Pairing of 5 active spin-½ fermions in an evenly spaced ladder of 4-fold levels: quasi-spin bounds

The model keeps six levels at ε = 0, 1, 2, 3, 4, 5 (in model units), with room for 2, 2, 2, 2, 2, 2 time-reversed pairs. Of the 5 spin-½ fermions, one in level 6 stays unpaired (seniority 1), and its fixed energy 5 is left out. With p_j pairs in level j, and S₊ = Σ S_j₊ creating a pair in any state,
H = 2 p₂ + 4 p₃ + 6 p₄ + 8 p₅ + 10 p₆ − G S₊S₋, G = 0.5.
Bound the lowest energy E in this sector.

Bounds are rounded outwards (lower ones down, upper ones up), and the terms that go into them to the safe side. Gaps come from the printed numbers, unless stated otherwise.

Blocking leaves Ω = 2, 2, 2, 2, 2, 1 places for 2 pairs. The levels are quasi-spins 1, 1, 1, 1, 1, 1/2, with S_j₊S_j₋ = p_j(Ω_j − p_j + 1). The Fermi sea p = (2, 0, 0, 0, 0, 0) gives E ≤ 0 − 0.5·(2·1) = −1. The total quasi-spin is ≤ 11/2, so its Casimir gives S₊S₋ ≤ 2·10 = 20 and E ≥ 0 − 0.5·20 = −10. The state φ that attains 20 fills each level to 2/11, and has energy (2/11)·50 − 10 ≤ −0.909.

Schur complement. The state φ draws 2 of 11 places without replacement, so its energy variance is (2·9/10)·[340/11 − (50/11)²] ≤ 18.4463. Orthogonal to φ the quasi-spin is ≤ 9/2, so S₊S₋ ≤ 1·9 and H ≥ 0 − 0.5·9 = −4.5. With φ's energy rounded down, the lower root of (−0.9091 − E)(−4.5 − E) = 18.4463 gives E ≥ −7.360.

Cauchy–Schwarz. With weights w = 0.336, 0.24, 0.162, 0.123, 0.098, 0.041 of sum 1, S₊S₋ ≤ Σ S_j₊S_j₋/w_j, so H ≥ Σ f_j(p_j) with convex f_j:
f₁ = −(0.5/0.336) p(3 − p), increments −2.976, 0
f₂ = 2 p − (0.5/0.24) p(3 − p), increments −2.167, 2.000
f₃ = 4 p − (0.5/0.162) p(3 − p), increments −2.173, 4.000
f₄ = 6 p − (0.5/0.123) p(3 − p), increments −2.130, 6.000
f₅ = 8 p − (0.5/0.098) p(3 − p), increments −2.204, 8.000
f₆ = 10 p − (0.5/0.041) p(2 − p), increments −2.195
The 2 smallest increments end at −2.204 (next: −2.195) and give p = (1, 0, 0, 0, 1, 0), so E ≥ −2.9762 + 0 + 0 + 0 − 2.2041 + 0 ≥ −5.181.

Two-level pieces. Write H as a sum of five pieces, each with one step of the spectrum and a share of G, so that E is at least the sum of their minima. With q pairs above level k, a piece is tridiagonal in q, for two quasi-spins that Perron–Frobenius makes maximal.
k | piece | quasi-spins | q | lowest ≥
1 | 2 q − 0.19 S₊S₋ | 1, 9/2 | 0 to 2 | −1.3038
2 | 2 q − 0.17 S₊S₋ | 2, 7/2 | 0 to 2 | −1.7985
3 | 2 q − 0.11 S₊S₋ | 3, 5/2 | 0 to 2 | −1.3944
4 | 2 q − 0.025 S₊S₋ | 4, 3/2 | 0 to 2 | −0.3627
5 | 2 q − 0.005 S₊S₋ | 5, 1/2 | 0 to 1 | −0.0903
Piece 1 has diagonal (−0.38, −0.09, 0.96) and off-diagonal −0.19·(√18, √32). Shifted by 1.3038, its pivots are 0.924, 0.510, 0.00048 > 0.
Piece 2 has diagonal (−1.02, 0.13, 1.96) and off-diagonal −0.17·(√42, √48). Shifted by 1.7985, its pivots are 0.779, 0.369, 0.0027 > 0.
Piece 5 has diagonal (−0.09, 1.945) and off-diagonal −0.005·(√18). Shifted by 0.0903, its pivots are 0.000300, 0.54 > 0.
Summing all five, E ≥ −4.950.

Barta. No off-diagonal element of H is positive, so E is at least the least local energy Hψ/ψ of any ψ > 0. With the amplitude Π x_j^p_j on each placement of the 2 pairs, Hψ/ψ = Σ 2ε_j p_j − G[2 + (Σ p_j/x_j)(Σ (Ω_j − p_j) x_j)]. For x = 1, 0.5667, 0.3954, 0.3036, 0.2464, 0.2071, the five lowest of the 20 fillings p and the highest are
(2, 0, 0, 0, 0, 0): 0 − 0.5·(2 + 2·3.2313) ≥ −4.232
(0, 2, 0, 0, 0, 0): 4 − 0.5·(2 + 3.5293·4.0979) ≥ −4.232
(0, 0, 0, 0, 2, 0): 16 − 0.5·(2 + 8.1169·4.7385) ≥ −4.231
(0, 0, 0, 2, 0, 0): 12 − 0.5·(2 + 6.58762·4.6241) ≥ −4.231
(0, 0, 2, 0, 0, 0): 8 − 0.5·(2 + 5.0582·4.4405) ≥ −4.231
(1, 0, 0, 0, 0, 1): 10 − 0.5·(2 + 5.8286·4.0242) ≥ −2.728
So E ≥ −4.232.

The projected BCS state (S₁₊ + 0.58 S₂₊ + 0.39 S₃₊ + 0.29 S₄₊ + 0.23 S₅₊ + 0.19 S₆₊)²|blocked⟩/2! has a squared norm of about 4.26, the t² coefficient of (1 + t)² (1 + 0.3364 t)² (1 + 0.1521 t)² (1 + 0.0841 t)² (1 + 0.0529 t)² (1 + 0.0361 t). It has ⟨p⟩ ≈ 1.07, 0.466, 0.224, 0.127, 0.0804, 0.0276 and, from unrounded values, Σ 2ε_j⟨p_j⟩ ≤ 3.50793 and ⟨S₊S₋⟩ ≥ 14.89433, so E ≤ 3.50793 − 0.5·14.89433 ≤ −3.9392. Barta's least and greatest local energies Hψ/ψ for a converged ψ > 0 (20 components, 30 ms) give −3.9472 ≤ E ≤ −3.9471, with ⟨p⟩ ≈ 1.09, 0.460, 0.219, 0.125, 0.0797, 0.0275. That upper bound is a gain of 2.9471 on the sea, of which this projected state misses 0.27%.

The column G = 0.5 gives the gap from each lower bound above to −3.9471, as a share of that gain. The other two use their own gains, and retuned, unrounded bounds.
method | G = 0.125 | G = 0.5 | G = 2 | time
Casimir | 2326% | 205% | 30% | <1 ms
Schur | 2908% | 116% | 1.7% | <1 ms
Cauchy–Schwarz | 1.2% | 42% | 15% | 70 ms
two-level pieces | 189% | 34% | 1.9% | 0.1 s
Barta | 76% | 9.7% | 0.32% | 30 ms